Three strictly correlated electrons in a row of two model atoms

On a continuous line, the density ρ is a sum of normalized peaks, with weights 2 for exp(−3|x|) and 1 for exp(−2|x − 3|). Pairs at distance d repel with w = 1/d. V is the least mean repulsion of any plan, a joint distribution of the three positions with density ρ.

Bounds on the repulsion are rounded outwards (lower ones down, upper ones up), but the terms of a sum to the nearest. Gaps come from the printed numbers.

Let N(x) be the mean number to the left of x. For falling, convex w, Seidl's plan is optimal (Colombo, De Pascale and Di Marino): draw t uniformly from (0, 1), and put the electrons where N(x) = t, t + 1 and t + 2. It keeps the count in every interval as steady as whole numbers allow. Here the electrons' territories meet at x = 0.00 and 1.34.

To bound its energy, cut t into K equal slices. Since w is convex, a pair's mean repulsion in a slice is at least w at its mean distance (Jensen), and at most the chord of w there, drawn across all distances that the positions' ranges allow (w at the least, if they are unbounded). For K = 5, with the chords from unrounded positions:
t | ranges of the positions | mean positions | repulsion ≥ | ≤
0 to 0.2 | −∞ to −0.54, 0.00 to 0.07, 1.34 to 2.54 | −0.87, 0.04, 2.12 | 1.099 + 0.334 + 0.481 ≥ 1.91 | 2.94
0.2 to 0.4 | −0.54 to −0.31, 0.07 to 0.17, 2.54 to 2.89 | −0.408, 0.119, 2.736 | 1.898 + 0.318 + 0.382 ≥ 2.59 | 2.79
0.4 to 0.6 | −0.31 to −0.17, 0.17 to 0.30, 2.89 to 3.11 | −0.234, 0.232, 3.000 | 2.146 + 0.309 + 0.361 ≥ 2.81 | 3.01
0.6 to 0.8 | −0.17 to −0.07, 0.30 to 0.53, 3.11 to 3.46 | −0.120, 0.404, 3.265 | 1.908 + 0.295 + 0.350 ≥ 2.55 | 2.75
0.8 to 1 | −0.07 to 0.00, 0.53 to 1.34, 3.46 to ∞ | −0.04, 0.80, 3.96 | 1.190 + 0.250 + 0.316 ≥ 1.75 | 2.24

Averaging over the slices, with the last upper bound standing for V in gap/V:
K | V ≥ | V ≤ | gap/V | time
1 | 2.20 | no bound | – | <0.01 s
2 | 2.20 | 4.81 | 110% | 0.01 s
5 | 2.322 | 2.746 | 18% | 0.02 s
20 | 2.362 | 2.400 | 1.6% | 0.05 s
100 | 2.36665 | 2.36954 | 0.12% | 0.3 s
500 | 2.36694 | 2.36725 | 0.013% | 1 s

The dual certificate is the Kantorovich potential u, whose slope at x is the leftward force from the other electrons when one is at x. With u(−∞) = 0, uncertified and from unrounded positions:
x | ρ | N(x) | the others | u′ | u
−1.5 | 0.033 | 0.011 | 0.0, 1.5 | 0.56 | 1.02
−1 | 0.15 | 0.050 | 0.0, 1.9 | 1.09 | 1.40
−0.5 | 0.67 | 0.224 | 0.1, 2.6 | 3.04 | 2.32
0 | 3.0 | 1.001 | −2.2, 1.4 | 0.35 | 4.19
0.5 | 0.68 | 1.780 | −0.1, 3.4 | −2.82 | 2.45
1 | 0.17 | 1.959 | 0.0, 4.3 | −0.88 | 1.64
1.5 | 0.083 | 2.014 | −1.4, 0.0 | −0.56 | 1.31
2 | 0.14 | 2.065 | −0.9, 0.0 | −0.37 | 1.09
2.5 | 0.37 | 2.183 | −0.6, 0.1 | −0.28 | 0.93
3 | 1.0 | 2.500 | −0.2, 0.2 | −0.23 | 0.80
3.5 | 0.37 | 2.816 | −0.1, 0.6 | −0.19 | 0.70
4 | 0.14 | 2.932 | 0.0, 0.9 | −0.16 | 0.61
4.5 | 0.050 | 2.975 | 0.0, 1.1 | −0.14 | 0.53

Moving the peaks, with their shapes fixed (K = 200):
centres | V ≥ | V ≤
0, 1.5 | 3.1314 | 3.1328
0, 2.25 | 2.6243 | 2.6256
0, 4.5 | 2.1231 | 2.1242
0, 6 | 2.0072 | 2.0085